A Landau-level droplet of six bosons at L = 14 with Gaussian repulsion: bounds from smaller clusters

Six bosons in the plane are restricted to one Landau level, with orbitals of angular momentum 0, 1, 2, … and total angular momentum L = 14, which leaves 90 states. A pair of relative angular momentum m (even) has the energy V_m = (1/2)^m, as for a Gaussian potential in the lowest level. Bound the least interaction energy E.

Bounds are rounded outwards (lower ones down, upper ones up), the certificate's constant down, and the first term of each S(x) up. Gaps come from the printed numbers.

The energy is Σ V_m n_m, where n_m ≥ 0 is the mean number of pairs with that m, so conditions on the n_m bound it from below. The m of the 15 pairs sum to 6/2 times the part of L that isn't in the centre of mass, so Σ m n_m ≤ 6·14/2 = 42, a mean m ≤ 14/5. The optimum, on the convex hull of V_m, is n₂ = 9 and n₄ = 6, with V₂ = 0.25 and V₄ = 1/16, so E ≥ 9·0.25 + 6·(1/16) → 2.62.

The guiding-centre structure factor at wave number √x is a mean square. Averaged over directions, that says S(x) = 3 exp(x/2) + Σ n_m L_m(x) ≥ 0, with Laguerre's L_m. With the first term rounded up, that optimum has S(1.2) ≈ 5.47 + 9·(−0.680) + 6·(−0.546) ≈ −3.9. Imposing it at 19 points up to x = 5 gives 3.85, at n₀ ≈ 1.71, n₂ ≈ 7.51, n₄ ≈ 3.86 and n₆ ≈ 1.93 (rounded afterwards). The rounded certificate is V_m ≥ 0.6778 − 0.109 m + 0.0488 L_m(1) + 0.273 L_m(1.2) for m = 0, 2, …, 14, so E ≥ 15·0.6778 − 0.109·42 − 0.0488·4.95 − 0.273·5.47 ≥ 3.85.

Clusters give another bound. Let e_k(M) be the least energy of k particles with angular momentum M. Any k of the six have the same energy per pair as the whole, and a mean internal M ≤ 14(k − 1)/5, so the lower convex hull of e_k over all M ≤ 14 bounds that energy. Only M near the mean are listed, but the hull also takes in the others, bounded by diagonalization or by the hull for k − 1.
k = 3, mean M ≤ 28/5: for M = 1 to 10, e₃ ≥ 3, 1.875, 1.3125, 1.3125, 1.1367, 0.5093, 0.5093, 0.4545, 0.2174, 0.2174. The one internal state at M = 3 has (3 V₀ + 9 V₂)/4. The hull rests on M = 3 and 6, so E ≥ (15/3)·[(2/15)·1.3125 + (13/15)·0.5093] ≥ 3.08.
k = 4, mean M ≤ 42/5: for M = 4 to 13, e₄ ≥ 3, 2.9999, 2.3179, 2.1029, 1.6146, 1.6146, 1.5104, 1.3657, 0.7952, 0.7952. The hull rests on M = 8 and 12, so E ≥ (15/6)·[(9/10)·1.6146 + (1/10)·0.7952] ≥ 3.83.
k = 5, mean M ≤ 56/5: for M = 7 to 14, e₅ ≥ 4.7401, 3.9167, 3.6847, 3.2006, 3.2006, 2.661, 2.5401, 2.3853. The hull rests on M = 10 and 12, so E ≥ (15/10)·[(2/5)·3.2006 + (3/5)·2.661] ≥ 4.31.

From above, the best single configuration, in the orbitals 1⁴ 5² (exponents are occupations), has n₀, n₂, …, n₁₄ ≈ 4.75, 5.64, 2.62, 1.62, 0.14, 0.25, 0, 0 and, from all its unrounded n_m, E ≤ 6.35. Diagonalization gives 2.73, 6.80, 3.14, 1.60, 0.52, 0.20, 0.003, 1×10⁻⁵ and E ≤ 4.66.
bound | largest matrix | E ≥ | gap/4.66 | time
pairs | 1 | 2.62 | 44% | –
pairs and S(x) | 1 | 3.85 | 17% | 2 ms
k = 3 | 14 | 3.08 | 34% | 9 ms
k = 4 | 39 | 3.83 | 18% | 7 ms
k = 5 | 70 | 4.31 | 7.5% | 7 ms

For L = 11 to 16, the best of these methods, rerun at each L, put E in [5.44, 5.89], [5.01, 5.19], [4.63, 5.19], [4.31, 4.66], [3.99, 4.21], [3.70, 4.03]. So it falls strictly on reaching L = 12 and 15, where the lowest state can't be a centre-of-mass excitation.